The low levels of Li₂H₃⁸⁺ as a piece of the triangular lattice

Nuclei 1–5, of charges 1, 1, 1, 3, 3, are fixed in the xy plane at (0,2), (1,1), (1,3), (2,0) and (2,4), with x in units of 0.3 and y in units of 0.3√3. An electron in ℝ³, at distances r₁, …, r₅ from them, has H = −½Δ − 1/r₁ − 1/r₂ − 1/r₃ − 3/r₄ − 3/r₅ in atomic units. Which levels lie below −3.645, and in what order?

Bounds are rounded outwards (lower ones down, upper ones up). Gaps come from the printed bounds.

The point group C₂v makes the sites within {2,3} and {4,5} equivalent. Its 4 symmetry sectors are named here by a function that belongs to each, about the centroid, (s) being the invariant one. The second level of (s) is called 2(s). One s orbital on each of the 5 sites spans 3×(s) and 2×(y), and the 15 p orbitals span 5×(s), 5×(y), 3×(z) and 2×(yz).

The table gives the distances Rᵢⱼ and, from their unrounded values, the potential of the other charges Zⱼ and ⟨H⟩ (rounded up) in each nucleus's own 1s orbital.
site | to 1 | to 2 | to 3 | to 4 | to 5 | Σ Zⱼ/Rᵢⱼ | 1s energy
1 | 0 | 0.6 | 0.6 | 1.2 | 1.2 | 8.33 | −6.22
2 | 0.6 | 0 | 1.04 | 0.6 | 1.59 | 9.52 | −6.35
4 | 1.2 | 0.6 | 1.59 | 0 | 2.08 | 4.57 | −8.94

By Birman–Schwinger, the levels below −(2.7)²/2 are as many as the eigenvalues above 2.7 of Σ ZᵢPᵢₙ/n, where Zᵢ is site i's charge and Pᵢₙ projects on its shell n of Sturmians (hydrogen orbitals with exponent 2.7) in the inner product of −½Δ + 3.645. Past shell N, replacing 1/n by 0 can only lower that count, and by 1/(N+1) only raise it. The larger count is finite once 9/(N+1) < 2.7, from N = 3 on. Interval arithmetic gives these numbers of levels in each sector, and of states in all:
N | (s) | (y) | (z) | (yz) | states | time
2 | ≥2 | ≥1 | ≥0 | ≥0 | ≥3 | 20 ms
3 | 3–6 | 1–4 | 1–2 | 0–1 | 5–13 | 50 ms
4 | 3–4 | 1–4 | 1 | 0–1 | 5–10 | 60 ms
6 | 4 | 2–4 | 1 | 1 | 8–10 | 0.1 s
8 | 4 | 3 | 1 | 1 | 9 | 0.4 s
So exactly 9 states, not counting spin, lie below −3.645.

Moving the exponent from 2.7 until a count changes encloses each level E.
level | N=4 (0.4 s) | N=8 (1.2 s) | N=12 (10 s) | functions | last gap/(−E)
1(s) | [−10.3, −8.6] | [−9.64, −9.39] | [−9.577, −9.496] | 931 | 0.9%
2(s) | [−7.34, −5.49] | [−6.83, −6.54] | [−6.754, −6.662] | 931 | 1%
3(s) | [−5.31, −4.53] | [−5.172, −5.121] | [−5.161, −5.147] | 931 | 0.3%
4(s) | [−4.43, −3.64] | [−4.166, −4.076] | [−4.143, −4.115] | 931 | 0.7%
1(y) | [−10.1, −7.5] | [−9.24, −8.87] | [−9.15, −9.02] | 889 | 1%
2(y) | [−5.13, −3.34] | [−4.55, −4.37] | [−4.497, −4.451] | 889 | 1%
3(y) | [−4.27, −2.74] | [−3.891, −3.791] | [−3.871, −3.849] | 889 | 0.6%
1(z) | [−5.25, −4.80] | [−5.146, −5.123] | [−5.1417, −5.1374] | 733 | 0.08%
1(yz) | [−4.41, −3.20] | [−4.135, −4.071] | [−4.122, −4.109] | 697 | 0.3%
Of 27 pairs of levels in different sectors, these columns order 18, 25 and 26. N = 12 proves 1(s) < 1(y) < 2(s) < 3(s) < 1(z) < 2(y) < (4(s), 1(yz), overlapping) < 3(y).

The counts are also what Lehmann's method needs. If (H−λ)(H+3.645) is negative on the span of m independent trial functions of a sector, the top m of its counted levels lie above λ. With Ritz's upper bounds, even-tempered s, p, d and f Gaussians of that symmetry give
1(s) in [−9.545578, −9.545513], 2(s) in [−6.718819, −6.718745], 3(s) in [−5.15670, −5.15648] and 4(s) in [−4.13237, −4.13205] (289 functions, 21 s);
1(yz) in [−4.11934, −4.11879] (103 functions, 9.3 s).
Taking the better of each pair of bounds, 1(s) < 1(y) < 2(s) < 3(s) < 1(z) < 2(y) < 4(s) < 1(yz) < 3(y).

The first excitation, to 1(y), costs between 0.395 and 0.526.

With all lengths times 2, N = 12 gives 1(s) in [−7.01, −6.57], 1(y) in [−7.01, −6.57], 2(s) in [−4.824, −4.762], 3(s) in [−3.526, −3.500], 1(z) in [−3.434, −3.417], 2(y) in [−4.17, −4.04], 4(s) in [−3.168, −3.070], 1(yz) in [−3.202, −3.165] and 3(y) in [−3.183, −3.138]. So on the way 3(s) crosses 2(y) and 1(z) crosses 2(y).